The second gap of the optical superlattice 6 cos 2x + 5 cos 4x

An atom on the infinite line has H = −d²/dx² + V with V = 6 cos 2x + 5 cos 4x, of period π, in recoil units. Bound the gap between bands 2 and 3.

Bounds are rounded outwards (lower ones down, upper ones up). Percentages, and bounds on the gap for this V, come from the printed numbers.

V is even, so by Floquet theory gap n lies between the levels aₙ and bₙ that grow out of cos nx and sin nx. Here they are a₂ and b₂, of period π. Subdividing the period proves V ≥ v = −5.91, against −11 from the amplitudes alone.

a₂ is the second level among 1, cos 2x, cos 4x, …, where
V × 1 = 6 cos 2x + 5 cos 4x
V cos 2x = 3 + 2.5 cos 2x + 3 cos 4x + 2.5 cos 6x
V cos 4x = 2.5 + 3 cos 2x + 3 cos 6x + 2.5 cos 8x
Twice the mean of f(H − E)g, for f and g up to cos 4x, is the matrix

  [−2E, 6, 5]
  [6, 6.5 − E, 3]
  [5, 3, 16 − E]

At E = 6.721 its pivots in Gaussian elimination (exact in sign) are −13.4, 2.46 and −0.000725. As two are negative, min–max gives a₂ < 6.721. On the omitted waves H − E ≥ q² + v − E, where q ≥ 6 is the wave number. So the Schur complement is at least the matrix minus Σ uuᵀ/(q² + v − E), with u each wave's column of couplings. For the lower bound take E = 6.663:

omitted | u | denominator
cos 6x | (0, 2.5, 3) | 36 − 5.91 − 6.663 = 23.427
cos 8x | (0, 0, 2.5) | 64 − 5.91 − 6.663 = 51.427

The entries that change are
(2, 2): −0.163 − 6.25/23.427 ≈ −0.429786
(2, 3): 3 − 7.5/23.427 ≈ 2.679857
(3, 3): 9.337 − 9/23.427 − 6.25/51.427 ≈ 8.831296

The pivots become −13.3, 2.27 and 0.00358. As only one is negative, a₂ ≥ 6.663.

b₂ is the lowest level among sin 2x, sin 4x, sin 6x, …, where
V sin 2x = −2.5 sin 2x + 3 sin 4x + 2.5 sin 6x
V sin 4x = 3 sin 2x + 3 sin 6x + 2.5 sin 8x
V sin 6x = 2.5 sin 2x + 3 sin 4x + 3 sin 8x + 2.5 sin 10x
Up to sin 6x the matrix is

  [1.5 − E, 3, 2.5]
  [3, 16 − E, 3]
  [2.5, 3, 36 − E]

At E = 0.803 its pivots are 0.697, 2.28 and −0.132. As one is negative, b₂ < 0.803. For the lower bound take E = 0.795:

omitted | u | denominator
sin 8x | (0, 2.5, 3) | 64 − 5.91 − 0.795 = 57.295
sin 10x | (0, 0, 2.5) | 100 − 5.91 − 0.795 = 93.295

The entries that change are
(2, 2): 15.205 − 6.25/57.295 ≈ 15.0959
(2, 3): 3 − 7.5/57.295 ≈ 2.8691
(3, 3): 35.205 − 9/57.295 − 6.25/93.295 ≈ 34.9809

The pivots become 0.705, 2.33 and 0.209. As none is negative, b₂ ≥ 0.795.

So 5.86 ≤ a₂ − b₂ ≤ 5.926. With other numbers of waves in each sector:

waves | b₂ | a₂ | uncertainty/gap | time
2 | [0.77, 0.91] | [5.0, 8.6] | 64% | 2 ms
3 | [0.7956, 0.8027] | [6.663, 6.721] | 1.1% | 2 ms
4 | [0.79635, 0.79648] | [6.667, 6.691] | 0.41% | 2 ms
5 | [0.7963563, 0.7963621] | [6.669662, 6.669690] | 0.00058% | 2 ms

The gap therefore lies in [5.8732999, 5.8733337].

Perturbatively, a₂ − b₂ is about twice the amplitude for scattering from wave number −2 to 2. Keeping only forward steps:
−2 → 0 → 2: 3×3/4 ≈ 2.25
−2 → 2: 2.5
Twice their sum is about 9.50, which is 1.62 times the true value.

Changing one amplitude:

amplitude of cos 4x | a₂ − b₂
−5 | [−0.328, −0.327]
0 | [2.76, 2.77]
2.5 | [4.26, 4.27]
5 | [5.87, 5.88]
10 | [9.62, 9.63]
15 | [13.7, 13.8]

The change of sign proves that gap 2 closes for some amplitude between −5 and 0.